Anticommutation bounds for the Kitaev–Heisenberg model on a 14-site fragment of the square lattice

With Pauli matrices X, Y, Z on 14 sites, H is the sum of
−YᵢYⱼ − ZᵢZⱼ on i–j = 1–4, 2–5, 6–8, 7–9, 10–13, 11–12
−XᵢXⱼ − ZᵢZⱼ on i–j = 3–7, 4–5, 10–11, 13–14
−XᵢXⱼ − YᵢYⱼ on i–j = 1–2, 3–4, 5–6, 8–12, 9–10, 11–14
Bound its lowest eigenvalue E₀.

Bounds, including those on the stars' eigenvalues, are rounded outwards (lower ones down, upper ones up). Percentages come from the printed bounds.

The 32 terms alone give E₀ ≥ −32×1 = −32. If strings P anticommute in pairs, (Σ cP)² = Σ c². Split H into such groups, and add up their minima:
  −Y₁Y₄ − X₁X₂ ≥ −√2
  −Z₁Z₄ − Y₁Y₂ ≥ −√2
  −Y₂Y₅ − Z₄Z₅ − X₅X₆ ≥ −√3
  −Z₂Z₅ − X₄X₅ − Y₅Y₆ ≥ −√3
  −Y₆Y₈ − X₈X₁₂ ≥ −√2
  −Z₆Z₈ − Y₈Y₁₂ ≥ −√2
  −Y₇Y₉ − X₉X₁₀ ≥ −√2
  −Z₇Z₉ − Y₉Y₁₀ ≥ −√2
  −Y₁₀Y₁₃ − Z₁₃Z₁₄ ≥ −√2
  −Z₁₀Z₁₃ − X₁₃X₁₄ ≥ −√2
  −Y₁₁Y₁₂ − Z₁₀Z₁₁ − X₁₁X₁₄ ≥ −√3
  −Z₁₁Z₁₂ − X₁₀X₁₁ − Y₁₁Y₁₄ ≥ −√3
  −X₃X₇ − Y₃Y₄ ≥ −√2
  −Z₃Z₇ − X₃X₄ ≥ −√2
So E₀ ≥ −10×√2 − 4×√3 ≥ −21.071.

Or split H into stars, each with half of each of one site's bonds. Their lowest eigenvalues are at least −1.367 for {1,2,3,6,7,8,9,12,13,14} and −1.708 for {4,5,10,11}, so E₀ ≥ −20.502.

From above, take a stabilizer state with Y₇Y₉ = Z₇Z₉ = Y₁₀Y₁₃ = Z₁₀Z₁₃ = X₁X₂ = Y₁Y₂ = X₃X₄ = Y₃Y₄ = X₅X₆ = Y₅Y₆ = X₈X₁₂ = Y₈Y₁₂ = X₁₁X₁₄ = Y₁₁Y₁₄ = +1. The other 18 terms average 0, as each anticommutes with one of these (Y₁Y₄ with X₁X₂, Z₁Z₄ with X₁X₂, Y₂Y₅ with X₁X₂, Z₂Z₅ with X₁X₂, Y₆Y₈ with X₅X₆, Z₆Z₈ with X₅X₆, Y₁₁Y₁₂ with X₈X₁₂, Z₁₁Z₁₂ with X₈X₁₂, …). So E₀ ≤ −14×1 = −14.

A Lanczos vector on 16,384 states certifies E₀ ≤ −17.48444. Relative to that upper bound, the groups are 21% off, the stars 17% and the stabilizer state 20%. A moment bound minimizes ⟨H⟩ requiring only ⟨O†O⟩ ≥ 0, for O in the span of 1 and:
  the 42 single Paulis (273 moments after symmetry): no gain over −32
  the 32 terms, knowing only which anticommute (Lovász): E₀ ≥ −20.835, 19% off
  the terms, with their true products (462 moments, 0.1 s): E₀ ≥ −20.835, 19% off
  + all strings on a site or bond (2289 moments, 4 s): E₀ ≥ −18.310, 4.7% off
  + products of touching terms (4623 moments, 22 s): E₀ ≥ −17.876, 2.2% off

Uncertified means of each type of term:
term | Lovász | last relaxation | a ground state
YY on 1–4, 2–5, 6–8, … | 0.635 | 0.641 | 0.701
ZZ on 1–4, 2–5, 6–8, … | 0.635 | 0.486 | 0.517
XX on 3–7, 4–5, 10–11, … | 0.597 | 0.555 | 0.506
ZZ on 3–7, 4–5, 10–11, … | 0.597 | 0.501 | 0.453
XX on 1–2, 3–4, 5–6, … | 0.703 | 0.515 | 0.444
YY on 1–2, 3–4, 5–6, … | 0.703 | 0.634 | 0.614